Zero-point energy of triplet CCO with the exact kinetic energy

In triplet CCO, let ρ₁ and ρ₂ be the vectors from the central C to C and O, in units of 1.355 and 1.161 Å, and θ the angle between them. Put uᵢ = 1/|ρᵢ|, zᵢ = 1 − uᵢ and d = cos θ + 1. With the commonest isotopes and the centre of mass removed, in cm⁻¹,

H = −0.7651∇₁² − 0.7819∇₂² − (0.8747∇₁ + 1.021∇₂)² + V₁ + V₂ + (0.7651u₁² + 0.7819u₂²)(9530d + 6570d²) + W,
V₁ = 304000z₁² − 349000z₁³ + 10000000z₁⁶,
V₂ = 525000z₂² − 464000z₂³ + 6000000z₂⁶,
W = 100000z₁z₂.

The potential was fitted to B3LYP/def2-TZVPP gradients near equilibrium, except for the sixth powers, which were added to keep each Vᵢ above most of its quadratic term. The rounded numbers define H. Bound the lowest of its levels E₀ ≤ E₁ ≤ … with zero angular momentum. All claims are about this model, not about experiment.

Bounds, including any figure marked "at least", are rounded outwards (lower ones down, upper ones up), and the coefficients of inequalities in the safe direction. Gaps and percentages come from the printed bounds.

Three steps lead to a solvable operator below H. The term with the sum of gradients is the central C atom's kinetic energy, which is nonnegative and is dropped. By Sturm's theorem V₁ ≥ 250000z₁² and V₂ ≥ 431000z₂². And completing squares, 100000z₁z₂ ≥ −43900z₁² − 57000z₂².

At zero angular momentum ψ depends only on the lengths ρᵢ and on c = cos θ, and on ρ₁ρ₂ψ each −∇ᵢ² acts as −∂²/∂ρᵢ² + uᵢ²L², with L² = −∂_c(1 − c²)∂_c. What is left therefore separates, since both bonds see the same angular operator L² + 9530d + 6570d². Its lowest levels λ are at least 138.23, 417.37 and 699.38, as found in Legendre polynomials with the potential among high degrees replaced by its minimum.

Each bond is then a Kratzer problem k(−∂²/∂ρ² + λu²) + Dz², with levels D(1 − g/n²) for g = D/k and n = v + ½ + √(g + λ + ¼), v = 0, 1, …. For C–C, k = 0.7651 and D = 250000 − 43900 = 206100, so g ≈ 269377 and the lowest has n − √g ≈ 0.633389 and an energy of at least 502.11. For C–O, k = 0.7819 and D = 431000 − 57000 = 374000, so g ≈ 478322 and the lowest has n − √g ≈ 0.600107 and an energy of at least 648.19. Adding the two bonds' energies at the same λ, for quanta (v₁, v₂, angular), gives E₀ ≥ 1150.3 from (0, 0, 0), E₁ ≥ 1580.35 from (0, 0, 1), E₂ ≥ 1939.32 from (1, 0, 0) and E₃ ≥ 2014.12 from (0, 0, 2) (200 ms).

That bound on E₀ is 801 under the best upper bound below, or 41% of E₀. In the best trial state below (uncertified), the central atom's kinetic energy accounts for 481 of it, the lowered stretching curves for 141 and the cross terms for 69; the other 110 is gained by relaxing the state.

Temple's inequality needs a bound on E₁ above E₀ ≈ 1951.7, and 1580.35 is below it. Call the separable operator H₀. The levels of H₀ + t(H − H₀) rise with t, so a lower bound at one t holds at all larger t, and for H. If at some t a level's Ritz value is under the known bound on the next, Lehmann's method bounds that level and all lower ones from below. Starting from the separable state (1, 0, 1), with 520 functions (26 s):

t | known | Ritz value of the level beneath, at this t | new bounds
0.04 | E₅ ≥ 2368.14 | 2304.0 | E₄ ≥ 2303.9
0.12 | E₄ ≥ 2303.9 | 2242.5 | E₃ ≥ 2242.5
0.2 | E₃ ≥ 2242.5 | 2216.5 | E₂ ≥ 2216.4
0.46 | E₂ ≥ 2216.4 | 2172.4 | E₁ ≥ 2172.3

Now take ρ₁^447.1 exp(−446ρ₁) ρ₂^536.9 exp(−536ρ₂) (1 − cos θ)^76 times a polynomial in ρ₁, ρ₂ and cos θ. All integrals are rational multiples of its norm (3.2 s). The Ritz energy ε is an upper bound, and with E₁ ≥ 2172.3 and the variance σ², Temple's lower bound is ε − σ²/(2172.3 − ε), provided that the denominator is positive.

degree | functions | ε | σ² | Temple's bound | gap/E₀
0 | 1 | 2045.0 | 285800 | below 0 | –
2 | 10 | 1958 | 32240 | 1807 | 7.7%
4 | 35 | 1953 | 2954 | 1938 | 0.77%
6 | 84 | 1951.7 | 262.3 | 1950.4 | 0.067%
8 | 165 | 1951.66 | 23.16 | 1951.54 | 0.0061%
10 | 286 | 1951.6519 | 1.928 | 1951.6430 | 0.00046%

So 1951.6430 ≤ E₀ ≤ 1951.6519 for triplet CCO. The harmonic frequencies of this H are 2029.10, 1103.34, 389.33 and 389.33, and half their sum, 1955.55, is too high by at least 3.8. The best state has ⟨z₁⟩ = 0.00406, ⟨z₂⟩ = 0.00302 and ⟨d⟩ = 0.013, uncertified.

Gaps and ratios use the printed bounds unless stated. Intermediate decimals and uncertified values are each rounded from full precision. The final lower bound is the row of degree 10.